A Delsarte–Yudin test of the tensor product of simplices with 6 and 7 vertices as a ground state of 1/r on S²⁹

N = 42 classical particles lie on the unit sphere in ℝ³⁰, and r is the chord between two. The energy E sums 1/r over all 861 pairs, and E₀ is its minimum. The candidate is the tensor products of unit vectors to the vertices of regular simplices of 6 and 7 points.

Bounds are rounded outwards (lower ones down, upper ones up). Unlike other decimals, differences from a bound (also as percentages) use its printed value.

Inner products multiply. Changing a factor contributes −1/5 and −1/6 respectively, in 5 and 6 ways.

With t = x·y = 1 − r²/2, a pair has f(t) = 1/(2 − 2t)^(1/2). The zonal polynomials of S²⁹ are P₁ = t, P₂ = (30t² − 1)/29, P₃ = (32t³ − 3t)/29, P₄ = (1088t⁴ − 192t² + 3)/899, P₅ = (1224t⁵ − 340t³ + 15t)/899, … Decimals are calculated from unrounded values, and then rounded.
t | partners n | f | P₂ | P₃ | P₄ | P₅
−1/5 | 5 | 0.6454972 | 1/145 | 43/3625 | −1837/561875 | −2099/2809375
−1/6 | 6 | 0.6546537 | −1/174 | 19/1566 | −121/72819 | −13/10788
1/30 | 30 | 0.719195 | −1/30 | −23/6750 | 157/50625 | 61/112500
So E/N = ½ Σ n f = 14.36563. The candidate's structure factors S_k = 1 + Σ n P_k are S₁ = 0, S₂ = 0, S₃ = 448/435, S₄ = 359618/337125, S₅ = 338912/337125, so it's a 2-design. Any configuration's S_k are sums of squares, and for h = Σ c_k P_k,
2E/N = 42c₀ − h(1) + Σ n (f − h) + Σ_(k≥1) c_k S_k.
A bound needs h ≤ f and c₁, c₂, … ≥ 0.

Interpolating f at its own −1/5, −1/5, −1/6, −1/6, 1/30, 1/30 gives Newton coefficients 0.6454972, 0.2689572, 0.1720864, 0.1226298, 0.1086442, 0.09974271, and h = 0.7165042 + 0.3755505 P₁ + 0.2867997 P₂ + 0.2244144 P₃ + 0.1474625 P₄ + 0.07325874 P₅. It proves E₀/N ≥ 14.1345, and misses the candidate by (c₃S₃ + c₄S₄ + c₅S₅)/2 ≈ 0.231.

In an ideal 2-design, the 41 partners would have Σt = −1, Σt² = 2/5. Radau quadrature puts them at −1 and the root of 200t + 3, that is at −1, −0.015, with weights 0.39, 40.61. Let h touch f nearby. The divided differences of f at −1, 0, 0 are
order 0: 0.5, 0.7071068, 0.7071068
order 1: 0.2071068, 0.3535534
order 2: 0.1464466
Newton's products expand as
t + 1 = 1 + P₁
(t + 1)t = 1/30 + P₁ + (29/30) P₂
So h = 0.7119883 + 0.3535534 P₁ + 0.1415651 P₂. The slack f − h = (t + 1)t² f⁽³⁾(ξ)/6 is nonnegative, like every derivative of f. Hence E₀/N ≥ (42c₀ − h(1))/2 ≈ (42 × 0.7119883 − 1.207107)/2, and
14.3482 ≤ E₀/N ≤ 14.3657.

These bounds differ by 0.0175, which is 5.4% of the 0.325 saved over random positions. Of the slack, 46.5% comes from t = −1/5, 41.4% from t = −1/6 and 12.1% from t = 1/30. The candidate is not a ground state: numerical descent reaches a verified E/N ≤ 14.3589, which is below the candidate's E/N by 0.00673, or 38% of the gap. So 14.3482 ≤ E₀/N ≤ 14.3589.

Lower degrees give 14.322 (degree 1, contacts at −0.024).